Certifying the spin gap of the dication of tetramethyleneethane in the Pariser–Parr–Pople model

The neutral parent is C₆H₈, with the SMILES [CH2]C(=C)C([CH2])=C. Its six carbons, numbered in that order, have one π orbital each, and the five bonds are 1–2–3, 4–5, 2–4 and 4–6. The Hamiltonian is H = −t Σ hᵢⱼ + U Σ nᵢ↑nᵢ↓ + Σ Vᵢⱼ(nᵢ − 1)(nⱼ − 1), where hᵢⱼ = Σσ (c†ᵢσ cⱼσ + h.c.) hops along a bond. Here t = 2.4 eV and U = 8 eV. The geometry is idealized as flat, with bonds of 1.4 Å and 120° angles; 1–2–4–5 is trans. The last sum has each pair of atoms once. At r Å apart, Vᵢⱼ is the screened form U/(2√(1 + 0.6117r²)) rounded to 0.01 eV, which at the shortest distances gives 2.70 eV at 1.40 Å, 1.87 eV at 2.42 Å and 1.66 eV at 2.80 Å.

For four π electrons in this finite lattice model, E(S) is the lowest energy with total spin S. Which spin lies lowest, and by how much?

Bounds are rounded outwards (lower ones down, upper ones up). Gaps and percentages come from the rounded numbers.

The Hückel levels are ±4.800, ±2.400 and 0 (twice) eV, so four free electrons close a shell below a gap of 2.400 eV.

S | multiplets | free electrons | E(S) ≤ (numerical eigenvector)
0 | 105 | −14.40 | −10.052
1 | 105 | −12.00 | −8.302
2 | 15 | −7.20 | −5.212

The trial states suggest Δ = E(1) − E(0) ≈ 1.750 eV, but a positive lower bound on Δ needs a lower bound on E(1) above −10.052 eV. We minimize ⟨H⟩ over moments for which ⟨A†B⟩ is a positive semidefinite matrix, and verify the dual solution in interval arithmetic. The sector enters as ⟨A†Z⟩ = 0 for Z = Σnᵢ − 4 and the total Sᶻ − S and S⁺, which annihilate a multiplet's top state. Operators that lead to an impossible sector are set to annihilate the state. Moments are averaged over the four permutations of the atoms that preserve H. Rung 0 draws A and B from 1, cᵢσ, nᵢ, nᵢ↑nᵢ↓, cᵢ↑cᵢ↓ and the spins Sᵢ, and each later rung adds a family, all together with adjoints, spin-rotated images and i ↔ j.

rung | added | moments | seconds | E(0) ≥ | E(1) ≥ | Δ ≥ | Δ ≤
0 | – | 42 and 72 | 0.2 | −13.091 | −10.611 | −0.559 | 4.789
1 | nᵢ↓cᵢ↑ on the 6 atoms | 56 and 100 | 0.2 | −10.627 | −9.164 | 0.888 | 2.325
2 | c†c and cc on all 15 pairs (the D, Q and G conditions) | 153 and 340 | 1.6 | −10.078 | −8.312 | 1.740 | 1.776
3 | Sᶻᵢcⱼ↑ + S⁻ᵢcⱼ↓ on the 5 bonds | 174 and 382 | 1.8 | −10.078 | −8.312 | 1.740 | 1.776
4 | nᵢcⱼ↑ on the 5 bonds | 206 and 449 | 2.0 | −10.074 | −8.312 | 1.740 | 1.772
5 | c†ⱼ↓cᵢ↑cᵢ↓ on the 5 bonds | 246 and 529 | 2.6 | −10.064 | −8.311 | 1.741 | 1.762
6 | Sᶻᵢcₖ↑ + S⁻ᵢcₖ↓ on the 6 pairs i, k two bonds apart | 308 and 672 | 4.2 | −10.062 | −8.310 | 1.742 | 1.760

Rung 1 is the first to prove Δ > 0, and the last bracket is 1.0% as wide as the expected gap. For the other spins, a certified diagonalization gives E(2) ≥ −5.213 eV. So the ground state is a singlet, and these bounds put every other spin at least 1.742 eV higher. Here the sectors are small enough for verified Cholesky factorizations of H − E. With the numerical eigenvectors they give −10.0524 ≤ E(0) ≤ −10.0523 eV and −8.3022 ≤ E(1) ≤ −8.3021 eV, so 1.7501 ≤ Δ ≤ 1.7503 eV. The differences of each rung's two lower bounds, 1.463, 1.766, 1.766, 1.762, 1.753 and 1.752 eV from rung 1 on, are only estimates. At rung 6, a rotation-invariant mixture with only ⟨S²⟩ ≥ 2 has 308 moments and gives E(1) ≥ −8.547 eV, a loss of 0.237 eV. Keeping Sᶻ = 1 but dropping the condition on S⁺ gives −8.310 eV, with no loss at these digits.

Some uncertified moments at rung 6, beside the symmetry-averaged trial states', are:

moment | S = 0, optimum | S = 0, trial | S = 1, optimum | S = 1, trial
⟨Sᶻ₁⟩ | 0.000 | 0.000 | 0.213 | 0.213
⟨Sᶻ₂⟩ | 0.000 | 0.000 | 0.074 | 0.074
⟨h₁₂⟩ | 1.267 | 1.268 | 0.967 | 0.968
⟨h₂₄⟩ | 0.620 | 0.617 | 0.894 | 0.894
electrons per orbital at −4.800 | 1.940 | 1.941 | 1.871 | 1.872
electrons per orbital at −2.400 | 1.876 | 1.879 | 1.070 | 1.071
electrons per orbital at 0.000 | 0.068 | 0.066 | 0.513 | 0.513
electrons per orbital at 2.400 | 0.027 | 0.027 | 0.016 | 0.015

For the plain Hubbard model on the same graph, in units of t, the first rungs give these lower bounds on Δ.

model | E(0) ≤ | E(1) ≤ | difference | rung 1 | rung 2 | rung 3 | rung 4 | rung 5 | rung 6
Hubbard, U = 1t | −5.354 | −4.561 | 0.793 | 0.743 | 0.792 | 0.792 | 0.792 | 0.792 | 0.792
Hubbard, U = 2t | −4.888 | −4.235 | 0.653 | 0.494 | 0.652 | 0.652 | 0.652 | 0.652 | 0.652
Hubbard, U = 4t | −4.309 | −3.827 | 0.482 | 0.103 | 0.480 | 0.480 | 0.480 | 0.480 | 0.480